Proving the ground-state spin of an acyclic C₇H₉ anion as the repulsion varies

The neutral parent is C₇H₉, with the SMILES [CH2]C(=C)C(=C)C=C. Its seven carbons, numbered in that order, have one π orbital each, and the six bonds are 1–2–3, 4–5, 6–7, 2–4 and 4–6. The Hamiltonian is H = −t Σ hᵢⱼ + U Σ nᵢ↑nᵢ↓ + V Σ (nᵢ − 1)(nⱼ − 1), where hᵢⱼ = Σσ (c†ᵢσ cⱼσ + h.c.) hops along a bond. Here t = 1 and V = 1.5 on the bonds, so energies are in units of t.

E(S) is the finite model's lowest energy with eight electrons and total spin S. Which spin is lowest at each point of 3 ≤ U ≤ 12?

Lower bounds are rounded down, intervals where the spin is proved are rounded inwards, and those that contain a crossing outwards. Percentages come from the printed intervals.

The Hückel levels are ±2.053, ±1.209, ±0.570 and 0, so eight free electrons close a shell below a gap of 0.570. Values on a grid prove nothing in between, but each E is a minimum of functions linear in U, and so is concave. It therefore lies above the chord through any two lower bounds, between their points, and below the straight line ⟨H(U)⟩ of any one trial state, whose slope is that state's number of doubly occupied sites. The lower bounds below come from verified Cholesky factorizations (the numbers of multiplets are 490 for S = 0 and 588 for S = 1; 1.7 s in all), and the lines from the lowest state at each point, rounded upwards.

U | E(0) ≥ | line above E(0) | E(1) ≥ | line above E(1) | other spins ≥
3 | −3.1910 | −9.323 + 2.0441U | −2.9046 | −8.3628 + 1.8195U | −1.5617
4 | −1.3123 | −8.2495 + 1.7344U | −1.1877 | −7.6737 + 1.6216U | −0.1405
5 | 0.3115 | −7.3233 + 1.527U | 0.3533 | −6.9858 + 1.4679U | 1.1931
5.6 | 1.1995 | −6.8447 + 1.4365U | 1.2117 | −6.6039 + 1.3957U | 1.9574
6 | 1.7639 | −6.5565 + 1.3868U | 1.7616 | −6.3666 + 1.3548U | 2.4541
6.4 | 2.3098 | −6.2914 + 1.344U | 2.2961 | −6.1439 + 1.3188U | 2.9419
7 | 3.0996 | −5.9341 + 1.2906U | 3.0732 | −5.8374 + 1.273U | 3.6585
8 | 4.3546 | −5.4323 + 1.2234U | 4.3150 | −5.3953 + 1.2138U | 4.8198
10 | 6.7100 | −4.6966 + 1.1407U | 6.6597 | −4.724 + 1.1384U | 7.0533
12 | 8.9416 | −4.1999 + 1.0952U | 8.8898 | −4.2549 + 1.0955U | 9.2110

The lines above E(1) from U = 10 and 12 meet at U ≈ 10.93473, at a height of 7.7241. The nearest rival chord, under E(0), is at 7.7530 there and clears both ends too, so S = 1 on that whole interval. Between U = 5.6 and 6, the chord under E(1) minus the line −6.8447 + 1.4365U above E(0) goes from 0.0120 to −0.0127, which gives S = 0 from 5.6 up to 5.79. Between U = 6 and 5.6, the chord under E(0) minus the line −6.3666 + 1.3548U above E(1) goes from 0.0017 to −0.02078, which gives S = 1 from 6 down to 5.97. The points were chosen one at a time, each near the middle of a long stretch that was still open. Using every interval's chords and the lines from its two ends, they decide this much:

point added | proved | share of the range left open
3 and 12 | S = 0 on (3, 3.38); S = 1 on (11.81, 12) | 94%
8 | S = 0 on (3, 3.47); S = 1 on (7.87, 8.58) and (11.02, 12) | 76%
6 | S = 0 on (3, 3.58); S = 1 on (6, 6.02), (7.52, 8.58) and (11.02, 12) | 71%
10 | S = 0 on (3, 3.58); S = 1 on (6, 6.02) and (7.52, 12) | 44%
5 | S = 0 on (3, 3.68) and (4.6, 5.35); S = 1 on (5.99, 6.02) and (7.52, 12) | 34%
7 | S = 0 on (3, 3.68) and (4.6, 5.35); S = 1 on (5.99, 6.08) and (6.59, 12) | 23%
4 | S = 0 on (3, 5.35); S = 1 on (5.99, 6.08) and (6.59, 12) | 13%
5.6 | S = 0 on (3, 5.79); S = 1 on (5.97, 6.08) and (6.59, 12) | 7.7%
6.4 | S = 0 on (3, 5.79); S = 1 on (5.97, 12) | 2.0%

The singlet and the triplet cross somewhere in 5.79 ≤ U ≤ 5.97. At U = 6 their lines' slopes are 1.3868 and 1.3548, so raising U favours the triplet.